Sums of squares for a spin-½ chain with XYY and Z terms

Each site n ∈ ℤ has a spin ½, with Pauli matrices Xₙ, Yₙ, Zₙ, and

H = Σₙ [XₙYₙ₊₁Yₙ₊₂ + 0.75 Zₙ].

Bound the ground-state energy per site, e, by writing H as a constant plus squares.

Bounds are rounded outwards (lower ones down, upper ones up), but values after ≈ are rounded to the nearest. Gaps come from the printed numbers.

Term by term, e ≥ −1.75. Anticommuting terms do better, with a term shared among its translates where that helps: ((1/3)X₁Y₂Y₃ + (1/3)X₂Y₃Y₄ + (1/3)X₃Y₄Y₅ + 0.75Z₃)² = 43/48, so e ≥ −√(43/48) ≥ −0.947.

A square A†A has a nonnegative mean, and a Pauli string's lies in [−1, 1]. Write ≃ for equality once summed over translates.
A = 11 + 9Z₃ + 4X₁Y₂Y₃ + 4X₂Y₃Y₄ + 4X₃Y₄Y₅ has A†A = 250 + 198Z₃ + 88X₁Y₂Y₃ + 88X₂Y₃Y₄ + 88X₃Y₄Y₅ ≃ 250 + 198Z₁ + 264X₁Y₂Y₃.
The summand of H is then ≃ (1/264) A†A − 125/132, so e ≥ −125/132 ≈ −0.9470. That does no better than the anticommuting sets.

Matrix-product states of bond dimension χ give e ≤ −0.848 (χ = 2), −0.9350 (χ = 4) and −0.9353 (χ = 8 to 32). The best product state found has −0.7500, which puts the correlation energy at about 0.1853. Gaps to −0.9353 below are fractions of that.

A semidefinite program finds the best squares built from all strings, of limited length, in a window of sites, with leftover terms of H bounded by their size:

most factors | most sites spanned | window | strings | e ≥ | gap | time
1 | 1 | 4 | 13 | −1.75 | 440% | 0.01 s
1 | 1 | 12 | 37 | −1.75 | 440% | 0.01 s
2 | 2 | 4 | 40 | −1.009 | 40% | 0.02 s
2 | 2 | 10 | 112 | −0.978 | 23% | 0.06 s
2 | 3 | 6 | 100 | −0.956 | 11% | 0.04 s
3 | 3 | 4 | 112 | −0.974 | 21% | 0.04 s
3 | 3 | 6 | 208 | −0.9465 | 6.0% | 0.2 s
2 | 3 | 10 | 184 | −0.949 | 7.4% | 0.2 s
3 | 3 | 8 | 304 | −0.9380 | 1.5% | 0.7 s
3 | 3 | 12 | 496 | −0.9372 | 1.0% | 6 s
3 | 4 | 6 | 397 | −0.9465 | 6.0% | 0.5 s
4 | 4 | 6 | 640 | −0.9465 | 6.0% | 2 s

So −0.9372 ≤ e ≤ −0.9353. The lower bound comes from the row (3, 3, 12), by a separate certificate that is not printed.

uncertified mean | best row's optimum | trial state
XₙYₙ₊₁Yₙ₊₂ | −0.327 | −0.319
Zₙ | −0.813 | −0.821